Periodic minorants for the fluxonium potential 4φ² − 2 cos φ

A Josephson junction shunted by an inductor, at zero flux, has H = 4n² + V in units of its charging energy, with V = 4φ² − 2 cos φ. Here n = −i d/dφ, and φ runs over the whole line. Bound the two lowest levels, E₀ and E₁.

Bounds, including those on π² and E₁ − E₀, are rounded outwards (lower ones down, upper ones up). Gaps come from the printed numbers.

Replacing the cosine by −2 leaves an oscillator of frequency 8, so E₀ ≥ 2.00 and E₁ ≥ 10.00. To do better, take a whole number M, put z = cos(φ/M), and keep the first J of the positive terms in φ² = M²[2(1 − z) + (1/3)(1 − z)² + (4/45)(1 − z)³ + …], for |φ| ≤ πM. Neumann cuts at ±πM only lower the levels, so in each parity the lesser of the inner level and the least V outside is a lower bound. With M = 1, V > 37.2 outside, as π² > 9.8, and J = 1 gives V ≥ −10z + 8 inside. The inner problem's lowest even and odd states ψ have the sign of a factor G, so μₜ = ∫zᵗGψ dφ are moments of a positive measure (Handy and Bessis). Write (H − E)Gh(z) = GR, with primes for d/dz. Then ∫GRψ dφ = 0 is their recursion.
For E₀, with G = 1 and μ₀ = 1:
  R = (4z² − 4)h″ + 4zh′ + (−10z + 8 − E)h
  −10μₜ₊₁ + [4(t² + 2) − E]μₜ − 4t(t − 1)μₜ₋₂ = 0
  μ₁ = 0.8 − 0.1E
  μ₂ = 0.96 − 0.2E + 0.01E²
  μ₃ = 1.504 − 0.576E + 0.044E² − 0.001E³
At E = 2.1,
  h = z³ + 4z² + 7.6z + 5.5
  h′ = 3z² + 8z + 7.6
  h″ = 6z + 8
  R = −10z⁴ + 1.9z³ + 11.6z² − 3.76z + 0.45
R is positive for −1 < z < 1, with minimum 0.15 at z ≈ 0.163. As h > 0 too, the local energy E + R/h exceeds E, and E₀ > 2.1 (Barta).
For E₁, with G = sin(φ/2) and μ₀ = 1:
  R = (4z² − 4)h″ + (8z + 4)h′ + (−10z + 9 − E)h
  −10μₜ₊₁ + [(4t² + 4t + 9) − E]μₜ + 4tμₜ₋₁ − 4t(t − 1)μₜ₋₂ = 0
  μ₁ = 0.9 − 0.1E
  μ₂ = 1.93 − 0.26E + 0.01E²
  μ₃ = 6.289 − 1.131E + 0.059E² − 0.001E³
At E = 9.7,
  h = z³ + 5z² + 11.8z + 9.9
  h′ = 3z² + 10z + 11.8
  h″ = 6z + 10
  R = −10z⁴ − 2.7z³ + 10.5z² + 3.14z + 0.27
R is positive for −1 < z < 1, with minimum 0.039 at z ≈ −0.147. Also h > 0, so E₁ > 9.7.

The table has the best bounds found for other M and J too, each with an exactly checked h. Diagonalization guides the choice of M, E and the highest moment, and the times leave out the lower orders run first. The gap is from E₀'s lower bound to its best upper bound, which is given below, relative to E₁ − E₀ ≈ 8.76.

M | J | highest moment in either parity | E₀ ≥ | E₁ ≥ | gap | seconds
1 | 1 | 8 | 2.19 | 9.8 | 0.027 | 0.2
1 | 2 | 8 | 2.369 | 10.74 | 0.0063 | 0.2
2 | 1 | 12 | 2.371 | 10.90 | 0.0061 | 0.2
2 | 3 | 16 | 2.42414 | 11.1787 | 5.2×10⁻⁵ | 0.3
3 | 4 | 20 | 2.4245916 | 11.182797 | 4.0×10⁻⁷ | 0.5
4 | 8 | 32 | 2.42459457 | 11.18283687933 | 5.8×10⁻⁸ | 1

For M = 2 and J = 3 the potential is (−64z³ + 252z² − 2112z + 1834)/45. Moments up to z⁴, z⁸, z¹² and z¹⁶ give E₀ ≥ −1.6, 2.354, 2.42408 and 2.42414.

From above, a Gaussian of variance v, and φ times it, have the energies
  1/v + 4v − 2 exp(−0.5v)
  3/v + 12v − 2(1 − v) exp(−0.5v)

oscillator states of each parity | v | E₀ ≤ | E₁ ≤
1 | 0.5 | 2.443 | 11.222
4 | 0.5 | 2.42459524 | 11.18283779
12 | 0.5 | 2.42459508 | 11.18283687982
45 | 0.2 | 2.42459508 | 11.18283688032

So the best bounds put the transition energy E₁ − E₀ in [8.758241799, 8.758242310].